Density-matrix conditions for a C₈H₄ dication with three squares in the Pariser–Parr–Pople model

The neutral parent is C₈H₄, with the SMILES C1=CC2=C1C1=CC=C21. Its eight carbons, numbered in that order, have one π orbital each, and the 10 bonds are 1–2–…–8, 1–4, 3–8 and 5–8. The Hamiltonian is H = −t Σ hᵢⱼ + U Σ nᵢ↑nᵢ↓ + Σ Vᵢⱼ(nᵢ − 1)(nⱼ − 1), where hᵢⱼ = Σσ (c†ᵢσ cⱼσ + h.c.) hops along a bond. Here t = 2.4 eV and U = 8 eV. The geometry is idealized as flat, with bonds of 1.4 Å and regular rings. The last sum has each pair of atoms once. At r Å apart, Vᵢⱼ is the screened form U/(2√(1 + 0.6117r²)) rounded to 0.01 eV, which at the shortest distances gives 2.70 eV at 1.40 Å, 2.17 eV at 1.98 Å and 1.66 eV at 2.80 Å.

We bound E₀, the lowest energy of this finite lattice model with six π electrons and any spin, by minimizing ⟨H⟩ under conditions that every two-electron density matrix obeys. The dual solutions are verified in interval arithmetic.

Bounds are rounded outwards (lower ones down, upper ones up). Gaps, gains and their percentages come from the printed numbers.

The Hückel levels are ±6.283, ±3.883, ±1.483 and ±0.917 eV, so six free electrons close a shell below a gap of 0.566 eV. The best determinant found, which breaks spin symmetry with |n↑ − n↓| up to 0.36, gives E₀ ≤ −15.723 eV and a Lanczos vector of spin 0 over 3136 determinants gives E₀ ≤ −16.866 eV, a correlation energy of 1.143 eV.

Averaged over spin rotations and the four permutations of the atoms that preserve H, the one- and two-electron density matrices have 316 distinct entries, which fix ⟨H⟩ and are tied by ⟨Σnᵢ⟩ = 6 and ⟨c†c(Σnᵢ − 6)⟩ = 0. Condition D asks for ⟨A†A⟩ ≥ 0 for every combination A of products cc, which gives blocks of 36 singlet and 28 triplet pairs. Alone, it lets all 15 electron pairs take the ground state of two electrons with the one-body terms divided by 5, after the products of charges are expanded. That energy is at least −6.1816 eV for a singlet and −6.0508 eV for a triplet, so E₀ ≥ 57.24 + 15×(−6.1816) = −35.4840 eV. This puts 4.72 electrons in one orbital.

Q does the same for c†c†, and G for c†c less a constant, with 64 charge and 64 spin operators. T1 and T2 ask for ⟨A†A + AA†⟩ ≥ 0 with A made of ccc or of c†cc, in which three-electron terms cancel; T2 has 512 spin-½ and 224 spin-3/2 operators. Symmetry splits the blocks further.

conditions | largest block | seconds | E₀ ≥ | gap/correlation energy
DQ | 12 | 0.2 | −18.953 | 183%
DG | 16 | 0.6 | −17.431 | 49%
DQG | 16 | 0.6 | −17.339 | 41%
DQG + T1 | 42 | 2.3 | −17.125 | 23%
DQG + T2 terms within a bond | 17 | 0.8 | −17.339 | 41%
DQG + T2 terms on any two atoms | 44 | 1.1 | −17.318 | 40%
DQG + T1 + T2 | 128 | 15 | −16.981 | 10%

The optima found violate the missing conditions by these lowest eigenvalues, for A with a unit vector of coefficients over distinct products of spin orbitals.

optimum | Q (singlet, triplet) | G (charge, spin) | T1 (spin ½, 3/2) | T2 (spin ½, 3/2)
D | −1.9, −1.9 | −4.3, −9.4 | −2.0, −2.0 | −9.4, −9.4
DQ | imposed | −0.53, −0.12 | −0.20, −0.11 | −0.56, −0.23
DG | −0.10, −0.0083 | imposed | −0.11, −0.026 | −0.15, −0.025
DQG | imposed | imposed | −0.027, −0.014 | −0.046, −0.019
DQG + T1 | imposed | imposed | imposed | −0.014, −0.012

A most violated T2 operator at the DQG optimum has 0.1%, 43.0% and 56.9% of its weight on one, two and three atoms. Of the 0.358 eV that T1 and T2 gain together, T1 alone brings 60% and T2 within bonds 0%. Taking one block out of DQG lowers its unrounded bound (in eV) by 1.084 for G's charge block, 0.568 for D's singlets, 0.468 for G's spin block, 0.088 for Q's singlets and 0.042 for D's triplets, and by under 0.001 for Q's triplets. Some of the uncertified optimal moments compare with the symmetry-averaged trial state's as follows.

moment | DQ | DQG | all five | trial state
⟨n₁⟩ | 0.700 | 0.690 | 0.678 | 0.670
⟨n₃⟩ | 0.800 | 0.810 | 0.822 | 0.830
⟨n₁↑n₁↓⟩ | 0.022 | 0.043 | 0.051 | 0.055
⟨n₃↑n₃↓⟩ | 0.050 | 0.084 | 0.105 | 0.114
⟨h₁₂⟩ | 0.728 | 0.866 | 0.787 | 0.750
⟨h₁₄⟩ | 1.078 | 1.091 | 1.183 | 1.243
⟨h₃₄⟩ | 0.432 | 0.465 | 0.370 | 0.301
⟨h₃₈⟩ | 1.065 | 0.999 | 1.048 | 1.073
⟨S₁·S₂⟩ | −0.092 | −0.118 | −0.084 | −0.072
⟨S₁·S₄⟩ | −0.255 | −0.198 | −0.215 | −0.228
⟨S₃·S₄⟩ | −0.029 | −0.032 | −0.013 | −0.004
⟨S₃·S₈⟩ | −0.271 | −0.151 | −0.153 | −0.153
natural occupation 2 | 1.839 | 1.897 | 1.895 | 1.905
natural occupation 3 | 1.600 | 1.522 | 1.716 | 1.841
natural occupation 4 | 0.321 | 0.414 | 0.251 | 0.146
natural occupation 5 | 0.160 | 0.079 | 0.064 | 0.054

As the electron number N varies, the first three rungs give these lower bounds.

N | best determinant | trial spin | E₀ ≤ | DQ | DG | DQG | last gap/correlation energy
6 | −15.723 | 0 | −16.866 | −18.953 | −17.431 | −17.339 | 41%
7 | −16.170 | 1/2 | −17.687 | −20.481 | −18.584 | −18.422 | 48%
8 | −14.749 | 0 | −16.173 | −18.811 | −16.711 | −16.609 | 31%
9 | −8.170 | 1/2 | −9.687 | −12.481 | −10.960 | −10.422 | 48%
10 | 0.277 | 0 | −0.866 | −2.953 | −2.123 | −1.339 | 41%